Testing second-order perturbation theory for a Coulomb-plus-cubic potential in three dimensions

(a) A particle in three dimensions has H = −∇² + V with V = r³/20 − 12/r (ħ²/2m = 1). E₀ is its lowest energy with angular momentum ℓ = 2. Let C be the energy through second order in P = r³/20. First order is too high and the second-order term is negative, which suggests E₀ ≥ C. Prove or refute this.
(b) As in (a), with V = r³/20 − 16/r and ℓ = 3.

Bounds are rounded outwards (lower ones down, upper ones up), and in the proof C is rounded towards E₀. Gaps and percentages come from the rounded numbers as printed.

(a) Writing ψ = r²Yf(r), with Y a spherical harmonic, makes f a radial function in 7 dimensions, with ∇²f = f″ + 6f′/r and weight r⁶.

Without P the state is φ = e^(−2r), at energy −4. Averaging over the normalized φ², ⟨rⁿ⁺¹⟩/⟨rⁿ⟩ = (n + 7)/4, so ⟨r²⟩ = 7/2, ⟨r³⟩ = 63/8, ⟨r⁴⟩ = 315/16, ⟨r⁵⟩ = 3465/64, ⟨r⁶⟩ = 10395/64 and ⟨r⁷⟩ = 135135/256. Then the first order is ⟨r³/20⟩ = 63/160. The correction gφ solves −∇²g + 4g′ = 63/160 − r³/20, and matching powers gives g = −r⁴/320 − 3r³/320 − 9r²/320. The second order is
  ⟨g(P − 63/160)⟩ = ⟨−r⁷/6400 − 3r⁶/6400 − 9r⁵/6400 + 63r⁴/51200 + 189r³/51200 + 567r²/51200⟩ = −27027/327680 − 6237/81920 − 6237/81920 + 3969/163840 + 11907/409600 + 3969/102400 = −233793/1638400
so C = −4 + 63/160 − 233793/1638400 < −3.748.

For real W(r), integrating ‖f′ + Wf‖² by parts gives H = A†A + U, with A = d/dr + W and U = V + div W − W², where div W = W′ + 6W/r (it is enough to treat f that vanish near r = 0). As A†A ≥ 0, E₀ ≥ inf U, and a number lies under U if the difference can be written with no negative term. With W = kr + b + a/r, U = r³/20 − k²r² − 2bkr − 2ak − b² + 7k + (−2ab + 6b − 12)/r + (5a − a²)/r², and inf U is largest near a = 0.123, b = 1.75 and k = 0.211. For W = r/6 + 11/6 + 1/(12r),
  div W = 7/6 + 11/r + 5/(12r²) and W² = r²/36 + 11r/18 + 61/18 + 11/(36r) + 1/(144r²)
  U = r³/20 − r²/36 − 11r/18 − 20/9 − 47/(36r) + 59/(144r²)
  r²(U + 56/15) = r⁵/20 − r⁴/36 − 11r³/18 + 68r²/45 − 47r/36 + 59/144 = (r − 5/3)²[(1/20)r(r − 1)² + (43/180)(r − 3/4)² + 23r/1500 + 21/1600] + 161r³/27000 + 37r²/32400 ≥ 0
so E₀ ≥ −56/15 > −3.734. That exceeds C, so the claim is true here.

Upper bound. The mean energy of any trial state is at least E₀. The state f = e^(−ar) has ⟨rⁿ⁺¹⟩/⟨rⁿ⟩ = (n + 7)/(2a), and kinetic energy a². So ⟨H⟩ = a² + 63/(20a³) − 4a, which has a minimum near a = 2.20, and a = 9/4 gives E₀ ≤ 81/16 + 112/405 − 9 = −23723/6480 < −3.660.

So −3.734 ≤ E₀ ≤ −3.660, a gap of 1.6% of the kinetic energy (4.77). Numerically (uncertified) E₀ ≈ −3.6818. On the same scale the lower bound misses it by 1.1%, and the upper by 0.46%. C ≈ −3.7489 lies below the numerical E₀ by 1.4% of that scale.

(b) Writing ψ = r³Yf(r), with Y a spherical harmonic, makes f a radial function in 9 dimensions, with ∇²f = f″ + 8f′/r and weight r⁸.

Without P the state is φ = e^(−2r), at energy −4. Averaging over the normalized φ², ⟨rⁿ⁺¹⟩/⟨rⁿ⟩ = (n + 9)/4, so ⟨r²⟩ = 45/8, ⟨r³⟩ = 495/32, ⟨r⁴⟩ = 1485/32, ⟨r⁵⟩ = 19305/128, ⟨r⁶⟩ = 135135/256 and ⟨r⁷⟩ = 2027025/1024. Then the first order is ⟨r³/20⟩ = 99/128. The correction gφ solves −∇²g + 4g′ = 99/128 − r³/20, and matching powers gives g = −r⁴/320 − 11r³/960 − 11r²/256. The second order is
  ⟨g(P − 99/128)⟩ = ⟨−r⁷/6400 − 11r⁶/19200 − 11r⁵/5120 + 99r⁴/40960 + 363r³/40960 + 1089r²/32768⟩ = −81081/262144 − 99099/327680 − 42471/131072 + 29403/262144 + 35937/262144 + 49005/262144 = −327393/655360
so C = −4 + 99/128 − 327393/655360 < −3.7261.

For real W(r), integrating ‖f′ + Wf‖² by parts gives H = A†A + U, with A = d/dr + W and U = V + div W − W², where div W = W′ + 8W/r (it is enough to treat f that vanish near r = 0). With W = a, U = r³/20 − a² + (8a − 16)/r, and inf U is largest near a = 2.20. For W = 9/4,
  div W = 18/r and W² = 81/16
  U = r³/20 − 81/16 + 2/r
  r(U + 147/40) = r⁴/20 − 111r/80 + 2 = r(r − 2)²(r/20 + 1/5) + (3/5)(r − 175/96)² + 19/3072 ≥ 0
so E₀ ≥ −147/40 = −3.675. That exceeds C, so the claim is true here.

Upper bound. The state f = e^(−ar) has ⟨rⁿ⁺¹⟩/⟨rⁿ⟩ = (n + 9)/(2a), and kinetic energy a². So ⟨H⟩ = a² + 99/(16a³) − 4a, which has a minimum near a = 2.32, and a = 7/3 gives E₀ ≤ 49/9 + 2673/5488 − 28/3 < −3.4018.

A more flexible state does better. Take f = (1 + 11r/4)φ with φ = e^(−11r/4), so that f′/φ = −121r/16. Averaging over the normalized φ², ⟨rⁿ⁺¹⟩/⟨rⁿ⟩ = 2(n + 9)/11, so ⟨1/r⟩ = 11/16, ⟨r⟩ = 18/11, ⟨r²⟩ = 360/121, ⟨r³⟩ = 720/121, ⟨r⁴⟩ = 17280/1331 and ⟨r⁵⟩ = 449280/14641. Then
  norm = ⟨121r²/16 + 11r/2 + 1⟩ = 45/2 + 9 + 1 = 65/2
  kinetic = ⟨14641r²/256⟩ = 5445/32
  potential = ⟨121r⁵/320 + 11r⁴/40 + r³/20 − 121r − 88 − 16/r⟩ = 1404/121 + 432/121 + 36/121 − 198 − 88 − 11 = −34065/121
and E₀ ≤ (5445/32 − 34065/121)/(65/2) < −3.4268.

So −3.6750 ≤ E₀ ≤ −3.4268, a gap of 4.7% of the kinetic energy (5.27). Numerically (uncertified) E₀ ≈ −3.43428. On the same scale the lower bound misses it by 4.6%, and the upper bounds −3.4018 and −3.4268 by 0.62% and 0.14%. C ≈ −3.72612 lies below the numerical E₀ by 5.5% of that scale.